A spin glass with local fields on the kagome lattice, repeating every 18 sites

The infinite kagome lattice consists of the integer points (x, y) with x and y not both even, with metric R² = x² + xy + y². Spins σ = ±1 have H = −Σ J σσ′ − Σ η σ, with bonds on the pairs at R² = 1. The couplings have periods (6,0) and (0,4). A cell's sites are a (1,0), b (3,0), c (5,0), d (0,1), e (1,1), f (2,1), g (3,1), h (4,1), i (5,1), j (1,2), k (3,2), l (5,2), m (0,3), n (1,3), o (2,3), p (3,3), q (4,3), r (5,3). Two letters name a bond, which may cross into the next cell. Unless listed, J = 1 and η = 0.

Sample 1: J = −1 on ao, bg; η = −1 on f; η = 1 on j; η = −2 on m; η = 2 on q.
Sample 2: J = −1 on hi; η = −2 on c; η = 2 on d, k, n.
Sample 3: J = −1 on bf, bg, bq, lr; η = −1 on b, f, k, o; η = 1 on i, r; η = 2 on j.
Sample 4: J = −1 on cr, hk, mn, mr; η = 1 on o; η = −2 on a; η = 2 on j, p.

Bound each sample's ground-state energy per cell, E₀, over all configurations of the infinite lattice.

Per cell, E = −S + 2W, where S is the sum of the strengths |J| and |η|, and W is that sum over the broken (positive) terms. A loop with a negative product of J, or a path [a…b] with a negative product of J and its two end fields, must break one of these terms. If such loops and paths are weighted so that those through each term add to at most its strength, their total weight is at most W. Those tried here repeat no letter, paths have at most 6 terms, and loops must close in the infinite lattice.

Sample 1 has S = 42. Its shortest candidates have 3 terms ([fj], [jm], ano, bfg), and the best weights give W ≥ 3. Breaking an, bf, j in every cell (a single letter is a field) would pay for these, but gives [mrq] no break. Allowing up to 4, 5 terms (8, 11 candidates) gives 4, 5.
The certificate puts weight 1 on ano, bfg, [fj], [mcrq], [mrlq]. So E₀ ≥ −42 + 2·5 = −32.
Setting σ = +1 on the whole cell breaks ao, bg, f, m, so W = 5 and E₀ = −32. The shortest loops and paths proved 60% of W. A ground state can break terms with spare strength only at zero density, and here these are ad, ae, bp, bq, ch, ci, de, di, dl, ef, ej, gh, gk, hi, hk, il, jm, jn, ko, kp, mn, op, pq.

Sample 2 has S = 44. Its shortest candidate has 3 terms (chi), and the best weights give W ≥ 1. Breaking ch in every cell would pay for it, but gives [cid] no break. Allowing up to 4, 5 terms (4, 10 candidates) gives 5/2, 3.
The certificate puts weight 1 on chi, [cmn], [crld]. So E₀ ≥ −44 + 2·3 = −38.
Setting σ = +1 on the whole cell breaks hi, c, so W = 3 and E₀ = −38. The shortest loops and paths proved 33% of W.

Sample 3 has S = 44. Its shortest candidates have 3 terms ([bf], [fj], bpq, lqr), and the best weights give W ≥ 3. Breaking bp, lq, f in every cell would pay for these, but gives [bgk] no break. Allowing up to 4 terms (10 candidates) gives 5.
The certificate puts weight 1 on bpq, lqr, [bf], [ihk], [jno]. So E₀ ≥ −44 + 2·5 = −34.
Setting σ = −1 only on b breaks bp, lr, f, k, o, so W = 5 and E₀ = −34. The shortest loops and paths proved 60% of W.

Sample 4 has S = 43. Its shortest candidates have 3 terms ([ao], ghk, jmn), and the best weights give W ≥ 3. Breaking ao, gh, jm in every cell would pay for these, but gives [aej] no break. Allowing up to 4, 5, 6 terms (7, 13, 25 candidates) gives 4, 4, 6.
The certificate puts weight 1 on [ao], [aefj], adicmn, bghcrq, dejmrl, hilqpk. So E₀ ≥ −43 + 2·6 = −31.
Setting σ = +1 on the whole cell breaks cr, hk, mn, mr, a, so W = 6 and E₀ = −31. The shortest loops and paths proved 50% of W. Strength is spare on bf, bp, fg, gk, jn, ko, no, op, j, p.

All this took 0.2 s, with the cell's loops and paths already listed.